Error bounds on the kinetic energy of chlorocarbene

Chlorocarbene, HCCl, lies in the yz plane, with z pointing from C to Cl and H on the +y side. It has C–H = 1.12 Å, C–Cl = 1.71 Å and ∠HCCl = 102°. Ĥ is the Coulomb Hamiltonian of 12 electrons (12 more are frozen) in 9 orbitals: 6a′² 7a′² 8a′² 9a′² 2a″² 10a′² of Hartree–Fock (RHF) in cc-pVDZ, and the 3 virtual combinations closest to the STO-3G space. Its rounded integrals define a finite-basis problem, not the continuum one. Energies are in mEh, with totals counted from E(RHF) = −497.827 Eh. The Fock levels are 6a′ −1174 (76% on Cl), 7a′ −846 (46% on C), 8a′ −602 (48% on Cl), 9a′ −515 (70% on Cl), 2a″ −508 (91% on Cl), 10a′ −386 (60% on C), 3a″ 135 (91% on C), 11a′ 370 (61% on C) and 12a′ 564 (53% on H). Percentages are uncertified weights of orbitals on atoms and, below, of vectors in excitations i → a of the RHF determinant (only the largest are listed).

ψ is the lowest of 1316 ¹A′ states (in Cs), and A is the kinetic energy, ½Σp² over the 12 active electrons (in Eh). Operators are projected on these states. Atomic orbitals are the valence STO-3G functions, projected on the active orbitals and Löwdin-orthogonalized. Enclose ⟨A⟩ in ψ from the means E, a and standard deviations σ, Δ of Ĥ, A in trial states φ: the normalized Møller–Plesset wavefunctions through a given order. A sharp floor under the second level may be used. Bounds are rounded outwards. Widths are taken from the printed bounds; other table entries, intermediate steps and diagnostics use unrounded values.

As an exception, ratios quoted in the text come from the printed numbers. Bounds on sin θ are rounded up, and the worst-case cos θ down.

The one-electron matrix of A has the rounded eigenvalues 0.79, 1.34, 1.48, 1.73, 2.27, 2.5, 2.57, 2.92, 4. Filling the unrounded ones from either end with 6 pairs gives A₋ = 20.2 ≤ A ≤ A₊ = 32. Shell by shell, RHF gives 2×2.616 (6a′) + 2×1.886 (7a′) + 2×1.696 (8a′) + 2×2.018 (9a′) + 2×2.073 (2a″) + 2×1.756 (10a′) ≈ 24.09. The determinant's Δ² = 2×0.560² (6a′ → 11a′) + 2×0.507² (2a″ → 3a″) + 2×0.477² (7a′ → 12a′) + 2×0.461² (9a′ → 11a′) + 2×0.439² (8a′ → 11a′) + 2×0.316² (10a′ → 11a′) + … ≈ 1.75², and its σ² = 302² is 6.7% 7a′ 8a′ → 12a′², 6.7% 8a′ 2a″ → 3a″ 11a′ and 6.3% 7a′² → 12a′². The second ¹A′ level (63% 10a′² → 3a″²), rounded down, is β = 222. A verified Cholesky factorization of Ĥ − β plus a rank-one term proves that only ψ lies below it (this step needs the whole matrix, and is not timed below).

Write ψ = φ cos θ + χ sin θ, with χ ⊥ φ. Any admixture of levels above β adds to the spread of φ's energy, so (Temple, Eckart) tan θ ≤ σ/(β − E), which for order 1 is 117.6/(222 + 54.8): at worst, sin θ = 0.391 and cos θ = 0.9203. If B ⪰ 0 has mean b in φ, Cauchy–Schwarz gives ⟨B⟩ ≥ ⟨ψ|B|φ⟩²/b ≥ (b cos θ − Δ sin θ)²/b for a positive bracket (Weinhold). Here a = 24.13 and Δ = 1.670. For B = A − 20.2 the bracket is 3.93×0.9203 − 1.670×0.391 = 2.96, so ⟨A⟩ ≥ 20.2 + 2.96²/3.93 ≈ 22.4. For B = 32 − A the bracket is 7.87×0.9203 − 1.670×0.391 = 6.59, so ⟨A⟩ ≤ 32 − 6.59²/7.87 ≈ 26.5.

The same steps for each trial state, with the milliseconds taken to find it, give:
φ | dimension | ms | E | σ | a | Δ | sin θ ≤ | lower | upper
RHF | 1 | <0.1 | 0.0 | 302 | 24.09 | 1.75 | 0.806 | 20.4 | 30.7
order 1 | 106 | 2 | −54.8 | 118 | 24.13 | 1.67 | 0.391 | 22.4 | 26.5
order 2 | 891 | 4 | −63.3 | 59.5 | 24.10 | 1.66 | 0.205 | 23.2 | 25.1
order 3 | 1316 | 6 | −65.3 | 33.6 | 24.11 | 1.65 | 0.117 | 23.68 | 24.60
order 4 | 1316 | 8 | −65.9 | 20.3 | 24.11 | 1.66 | 0.0705 | 23.85 | 24.38
order 6 | 1316 | 11 | −66.2 | 8.20 | 24.11 | 1.66 | 0.0285 | 24.01 | 24.22
order 8 | 1316 | 15 | −66.3 | 4.08 | 24.116 | 1.66 | 0.0142 | 24.068 | 24.165

Every interval contains the RHF value, 24.0894, so the direction of the correlation shift is not decided. The width at order 8 is 3.5 times 0.0280, the distance from RHF's 24.0894 to the uncertified true 24.1174.

Diagonalization (uncertified) gives E₀ = −66.29 and ⟨A⟩ = 24.1174, and locates the slack. For some of the trial states, the table compares the bound on sin θ that an exact E₀ would allow with the true value, and then shows what the error χ is made of and how much it changes ⟨A⟩:
φ | E − E₀ | Eckart's √((E − E₀)/(β − E₀)) | true sin θ | χ | unsigned cosine of χ and (A − a)φ | linear term, sin 2θ ⟨χ, Aφ⟩ | ⟨A⟩ − a
order 1 | 12 | 0.20 | 0.13 | 57% doubles | 0.083 | −0.035 | −0.012
order 2 | 3.0 | 0.11 | 0.072 | 66% doubles | 0.059 | 0.014 | 0.021
order 3 | 0.97 | 0.059 | 0.044 | 58% doubles | 0.028 | 0.0040 | 0.0062
order 4 | 0.35 | 0.035 | 0.027 | 71% doubles | 0.11 | 0.0097 | 0.010
order 6 | 0.056 | 0.014 | 0.011 | 80% doubles | 0.11 | 0.0041 | 0.0042

At order 2, the bound on sin θ is 2.8 times the truth: it allows for an error only 288 above E₀, while the root-mean-square excitation is 833. For order 2, (A − a)φ is 91% singles and χ mainly doubles, and taking the two as parallel overstates the linear term 17-fold.

With order 8's sin θ ≤ 0.0142, other observables are bounded too:
observable | range | RHF | a | Δ | lower | upper
inverse-distance sum at H, Σ1/r over the active electrons, with r measured from the H nucleus (in a₀⁻¹) | [3.36, 6.76] | 4.605 | 4.631 | 0.489 | 4.616 | 4.645
mean square charge of Cl, (n − 7)², where n counts the electrons in its valence atomic orbitals | [0, 25] | 0.648 | 0.501 | 0.680 | 0.481 | 0.526

Varying ∠HCCl, with new orbitals, order 8 gives:
∠HCCl | β − E | σ | sin θ ≤ | range | a | Δ | lower | upper
90° | 298 | 2.94 | 0.00990 | [20.3, 31.9] | 24.164 | 1.65 | 24.131 | 24.198
102° | 288 | 4.08 | 0.0142 | [20.2, 32] | 24.116 | 1.66 | 24.068 | 24.165
120° | 247 | 7.14 | 0.0289 | [20.1, 32.1] | 24.06 | 1.65 | 23.96 | 24.17
140° | 188 | 8.13 | 0.0431 | [20, 32.2] | 23.99 | 1.63 | 23.83 | 24.15
160° | 128 | 7.36 | 0.0576 | [20, 32.3] | 23.87 | 1.59 | 23.67 | 24.08